Borromean windows of AAAAB and its parts, in soft-core wells

Particles move in the three-dimensional continuum at zero total momentum, with H = Σkᵢpᵢ² + gΣxᵢⱼ v(rᵢⱼ), p = −i∇ and v(r) = 2 exp(−(r/0.5)²) − exp(−r²). Here k = ħ²/2m is 1 for A and 1/2 for B, and x is 1.1 for AA and 1 for AB. Like particles are bosons. For AAA, AAB, AAAA, AAAB and AAAAB, numbered as written, bound the critical g above which H has negative spectrum. Which can be bound while none of their parts is?

Bounds are rounded outwards (lower ones down, upper ones up), which can only narrow a proved window. The table's ratios come from the printed bounds, and are also rounded outwards.

Counting nodes at zero energy shows that p² + gv first binds at g₀ ∈ [4.1876, 4.1877]. So a pair binds at g₀(kᵢ + kⱼ)/x, which is in [7.613, 7.614] for AA and [6.281, 6.282] for AB.
If the kinetic energy T is at least Σaᵢⱼpᵢⱼ², with each pᵢⱼ conjugate to rᵢⱼ, then H ≥ 0 for g ≤ g₀ min(a/x). The naive shares (kᵢ + kⱼ)/(number of bodies − 1) drop each pair's overall motion, and Hall and Post's (kᵢ + kⱼ)(mᵢ + mⱼ)/Σm do not. Better still, take a simplex with squared edges Dᵢⱼ, put (Dⱼₗ − Dᵢₗ)/2Dᵢⱼ of each spectator's pₗ into pᵢⱼ, match T whenever pᵢ = −pⱼ and the rest vanish, and tune D until a is nearly proportional to x. Shares and their equations are exact rationals, used unrounded, and decimals of a/x are rounded down. In the other direction, a trial state has negative energy above g = ⟨T⟩/⟨−Σxv⟩.

AAA. For AA, the naive a/x = 10/11 gives 3.806, and Hall and Post's 40/33 gives 5.075.

AAB. For AA and AB, the naive a/x = (10/11, 3/4) gives 3.140, and Hall and Post's (10/11, 9/8) gives 3.806. Edges D₁₂ = 30 and D₁₃ = 24 give p₁₂ = (p₁ − p₂)/2 and p₁₃ = (p₁ − p₃)/2 − (1/8)p₂. Matching needs
a₁₂ + (25/32) a₁₃ = 2
(1/4) a₁₂ + (73/64) a₁₃ = 3/2
so T = (142/121) p₁₂² + (128/121) (p₁₃² + p₂₃²). Now a/x ≥ (1.066, 1.057), and nothing binds up to 4.426.

AAAA. For AA, the naive a/x = 20/33 gives 2.537, and Hall and Post's 10/11 gives 3.806.

AAAB. For AA and AB, the naive a/x = (20/33, 1/2) gives 2.093, and Hall and Post's (8/11, 9/10) gives 3.045. Edges D₁₂ = 44 and D₁₄ = 35 give p₁₂ = (p₁ − p₂)/2 and p₁₄ = (p₁ − p₄)/2 − (9/70)(p₂ + p₃). Matching needs
(3/2) a₁₂ + 0.7902 a₁₄ ≈ 2
(1/2) a₁₂ + 1.2759 a₁₄ ≈ 1.5
so T ≈ 0.8998 (p₁₂² + p₁₃² + p₂₃²) + 0.8230 (p₁₄² + p₂₄² + p₃₄²). Now a/x ≥ (0.8179, 0.8230), and nothing binds up to 3.425.

AAAAB. For AA and AB, the naive a/x = (5/11, 3/8) gives 1.570, and Hall and Post's (20/33, 3/4) gives 2.537. Edges D₁₂ = 39 and D₁₅ = 31 give p₁₂ = (p₁ − p₂)/2 and p₁₅ = (p₁ − p₅)/2 − (4/31)(p₂ + p₃ + p₄). Matching needs
2 a₁₂ + 0.7914 a₁₅ ≈ 2
(3/4) a₁₂ + 1.4129 a₁₅ ≈ 1.5
so T ≈ 0.7341 (p₁₂² + p₁₃² + p₁₄² + p₂₃² + p₂₄² + p₃₄²) + 0.6720 (p₁₅² + p₂₅² + p₃₅² + p₄₅²). Now a/x ≥ (0.6673, 0.6719), and nothing binds up to 2.794.

Sums of correlated Gaussians (their number and time in brackets) give upper bounds. The last column is the critical g relative to the g at which one of the cluster's pairs first binds, so it is at most 1.
cluster | critical g ≥ | ≤, small basis | ≤, large basis | ratio
AAA | 5.075 | 6.074 (8, 0.2 s) | 6.050 (32, 2.3 s) | [0.666, 0.795]
AAB | 4.426 | 5.344 (8, 0.09 s) | 5.287 (32, 0.8 s) | [0.704, 0.842]
AAAA | 3.806 | 4.828 (6, 0.5 s) | 4.811 (28, 14 s) | [0.499, 0.632]
AAAB | 3.425 | 4.397 (6, 0.3 s) | 4.342 (28, 4.2 s) | [0.545, 0.692]
AAAAB | 2.794 | 3.681 (6, 1.3 s) | 3.646 (28, 27 s) | [0.444, 0.581]
AAA is bound with no bound part for 6.050 < g ≤ 7.613. AAB is bound with no bound part for 5.287 < g ≤ 6.281. AAAA is bound with no bound part for 4.811 < g ≤ 5.075. AAAB is bound with no bound part for 4.342 < g ≤ 4.426. AAAAB has negative spectrum before any pair does, but AAAB is only excluded up to 3.425, so which of them binds first is undecided.